Cutting a benzenoid C₃₄H₂₀ cation of eight rings into fragments: lower bounds in the Hubbard model

The neutral parent is C₃₄H₂₀, with the SMILES c1ccc2c(c1)ccc1cc3c(ccc4ccc5cc6c(ccc7ccccc76)cc5c43)cc12. Its 34 carbons, numbered in that order, have one π orbital each, and the 41 bonds are 1–2–3–4–5–6, 7–8–…–29, 30–31–32, 33–34, 1–6, 4–34, 5–7, 9–34, 11–32, 12–33, 15–32, 18–31, 20–29, 21–30 and 24–29. The Hamiltonian is H = −t Σ hᵢⱼ + U Σ nᵢ↑nᵢ↓, where hᵢⱼ = Σσ (c†ᵢσ cⱼσ + h.c.) hops along a bond. Here t = 1 and U = 6, so energies are in units of t.

We bound E₀, the lowest energy of this finite lattice model with 33 π electrons, using interacting pieces of at most six atoms.

Bounds are rounded outwards (lower ones down, upper ones up, after a tiny safety margin that can shift even round values). Gaps and percentages come from the printed numbers.

From above, the best determinant found gives −14.024 and a matrix-product state of bond dimension 300 gives E₀ ≤ −18.214, with a hopping energy of −31.6. For a lower bound, put xᵢ = nᵢ − 1 and qᵢ = xᵢ²/2. Since Σxᵢ = −1, the on-site terms equal 6Σqᵢ − 3, and any multiple μ(Σxᵢ + 1) can be subtracted. If H is cut into pieces, E₀ is at least the sum of their lowest eigenvalues, each taken over all electron numbers N and spins S (Anderson's bound).

Start with the bonds. Each term is shared equally among those of the 41 pieces that contain it. Here μ = −3. Like pieces share a row.

piece | how many | N, S | energy ≥
−h₁₂ + 3(q₁ + q₂) + (3/2)(x₁ + x₂) | 10 | 1, 1/2 or 2, 0 | −1.0001
−h₃₄ + 3q₃ + 2q₄ + (3/2)x₃ + x₄ | 20 | 2, 0 | −1.1249
−h₄₅ + 2(q₄ + q₅) + x₄ + x₅ | 11 | 2, 0 | −1.2361

So E₀ ≥ −10×1.0001 − 20×1.1249 − 11×1.2361 = −46.0961. The pieces' ground states disagree: ⟨q₄⟩ is 0.122 in {3, 4} but 0.138 in {4, 34} (the symmetry-averaged trial state has 0.088). Moving a little of a term to the piece where it contributes the higher energy raises the sum.

The next table tunes the shares, then adds a free-electron piece that spans the whole graph (its minimum is −Σ|one-electron levels|), and then lets overlapping pieces trade terms Sᵢ·Sⱼ, xᵢxⱼ and longer hops that cancel in the sum. Each entry has its own tuned μ.

pieces | how many | atoms in each | equal | tuned | free piece | trades | gap/hopping energy | seconds
bonds | 41 | 2 | −46.10 | −45.83 | −37.76 | −37.76 | 62% | 4.3
stars (an atom and its neighbours) | 34 | 3–4 | −27.26 | −23.83 | −23.83 | −23.70 | 17% | 11
connected triples | 62 | 3 | −30.69 | −27.96 | −27.93 | −27.77 | 30% | 18
hexagons | 8 | 6 | −24.39 | −24.15 | −24.13 | −24.07 | 19% | 18
connected sets of four | 108 | 4 | −29.78 | −23.17 | −23.17 | −22.61 | 14% | 180
bonds with all their neighbours | 41 | 4–6 | −26.28 | −22.10 | −22.10 | −21.62 | 11% | 120

For the bonds with all their neighbours, the three steps remove 52%, 0% and 6% of the equal shares' gap. The stars end above the hexagons, although the latter have up to six atoms.

Here is a whole certificate on the hexagons, with the shares from the column “tuned” rounded. Here μ = −1.8, which leaves a constant of −1.2. Copies are images under the twofold symmetry of H. A piece's slack is its mean in the symmetry-averaged trial state less its bound.

piece | copies | N, S | energy ≥ | slack
−(h₁₂ + h₁₆ + h₂₃ + h₃₄ + h₅₆) − 0.5h₄₅ + 6(q₁ + q₂ + q₃ + q₆) + 2.5q₄ + 3q₅ + 1.8(x₁ + x₂ + x₃ + x₆) + 0.9(x₄ + x₅) | 2 | 6, 0 | −2.819 | 0.408
−0.5h₄₅ − (h₄,₃₄ + h₅₇ + h₇₈ + h₈₉) − 0.7h₉,₃₄ + 3.5q₄ + 3q₅ + 6(q₇ + q₈) + 3.1q₉ + 3.6q₃₄ + 0.9(x₄ + x₅) + 1.8(x₇ + x₈) + 1.2x₉ + 1.1x₃₄ | 2 | 6, 0 | −2.966 | 0.963
−(h₉,₁₀ + h₁₀,₁₁ + h₁₂,₃₃ + h₃₃,₃₄) − 0.3(h₉,₃₄ + h₁₁,₁₂) + 2.9(q₉ + q₁₂) + 6(q₁₀ + q₃₃) + 2.3q₁₁ + 2.4q₃₄ + 0.6(x₉ + x₁₂) + 1.8(x₁₀ + x₃₃) + 0.7(x₁₁ + x₃₄) | 2 | 5, 1/2 | −2.700 | 0.726
−0.7h₁₁,₁₂ − (h₁₁,₃₂ + h₁₂,₁₃ + h₁₃,₁₄ + h₁₄,₁₅) − 0.5h₁₅,₃₂ + 3.7q₁₁ + 3.1q₁₂ + 6(q₁₃ + q₁₄) + 3(q₁₅ + q₃₂) + 1.1x₁₁ + 1.2x₁₂ + 1.8(x₁₃ + x₁₄) + 0.9(x₁₅ + x₃₂) | 2 | 6, 0 | −3.007 | 0.889

So E₀ ≥ −1.2 − 2×2.819 − 2×2.966 − 2×2.700 − 2×3.007 = −24.184. The slacks of all copies add up to 5.972, which is this certificate's gap up to rounding, and 32% of that lies in the piece on {4, 5, 7, 8, 9, 34} and its image. The best entry in the table of all the cuts gives −21.62 ≤ E₀ ≤ −18.214.